Temple and Schur bounds for Mn₂Fe₂ as a butterfly

Sites 1, 2 are Mn²⁺ (s = 5/2); sites 3, 4 are Fe³⁺ (s = 5/2). H = Σ J Sᵢ·Sⱼ over 5 bonds (model values, cm⁻¹):
J = 20 on 1–3, 1–4, 2–4
J = 18 on 2–3
J = 4 on 1–2
Bound E(S), the lowest energy of total spin S, and find the ground state's spin.

Bounds are rounded outwards (lower ones down, upper ones up), and the squared elements w and the terms of Schur's sum are rounded up. Errors and differences come from the printed numbers.

With S(…) summing spins, H is H₀ = 4 S₁·S₂ + 20 S(1,2)·S(3,4) plus V = −2 S₂·S₃. If S(1,2) and S(3,4) have spins a and b, H₀ has Kambe's levels ε = −8 a(a+1) − 10 b(b+1) + 10 S(S+1) − 35. Also −2 S₂·S₃ ≥ −2×(5/2)×(5/2) = −12.5.

By Weyl, a sector's nth level is at least its nth ε − 12.5; ρ is this bound for n = 2. Its first Kambe state has ⟨H⟩ = η ≥ E, where each bond of V adds J × projection factors × the dot product of the groups it joins. V's squared elements w to other states follow from 6j symbols, and only nonzero ones are listed. Temple gives E ≥ η − Σw/(ρ − η) if η < ρ. The Schur complement gives E ≥ L if L < ρ and Σ w/(ε − 12.5 − L) ≤ η − L.

S = 0, 6 multiplets: (a, b) = (5, 5) at ε = −575, (4, 4) at −395, (3, 3) at −251, (2, 2) at −143, …
  η = −575 − 2×(1/2)×(1/2)×(−30) = −560, and ρ = −407.5.
  To (4, 4) at −395: w = 2²×275/144 < 7.63889
  Temple: E ≥ −560 − 7.63889/152.5 ≥ −560.0501.
  Schur: L = −560.0501 works, as 7.63889/152.5501 ≤ 0.0500747 ≤ 0.0501.

S = 1, 15 multiplets: (a, b) = (5, 5) at ε = −555, (4, 5) at −475, (5, 4) at −455, (4, 4) at −375, …
  η = −555 − 2×(1/2)×(1/2)×(−29) = −540.5, and ρ = −487.5.
  To (4, 5) at −475: w = 2²×3/8 = 1.5
  To (5, 4) at −455: w = 2²×3/8 = 1.5
  To (4, 4) at −375: w = 2²×11/6 < 7.334
  Temple: E ≥ −540.5 − 10.334/53 ≥ −540.6950.
  Schur: L = −540.5967 works, as 1.5/53.0967 + 1.5/73.0967 + 7.334/153.0967 ≤ 0.02826 + 0.02053 + 0.04791 = 0.0967 ≤ 0.0967.

Diagonalization certifies −560.043661 ≤ E(0) ≤ −560.043660. Errors from that upper end, relative to η − E ≈ −560 + 560.04366 = 0.04366, with Schur and Ritz keeping the lowest Kambe states exactly:
  Weyl: ≥ −587.5 (62887%)
  Temple: ≥ −560.0501 (15%)
  1 state: ≥ −560.0501 (15%), ≤ −560 (100%)
  2 states: ≥ −560.043662 (<0.01%), ≤ −560.043639 (0.048%)
With the true second level, about −385.138, in place of ρ, Temple's formula would give −560 − 7.63889/174.862 ≈ −560.043685, an error of 0.057%.

For other spins Weyl gives E(2) ≥ −527.5 from (5, 5), E(3) ≥ −467.5 from (5, 5), E(4) ≥ −387.5 from (5, 5), and no less for the rest. So S = 0 is lowest, by between −540.5967 + 560.04366 = 19.44696 and −540.5 + 560.043661 = 19.543661 cm⁻¹.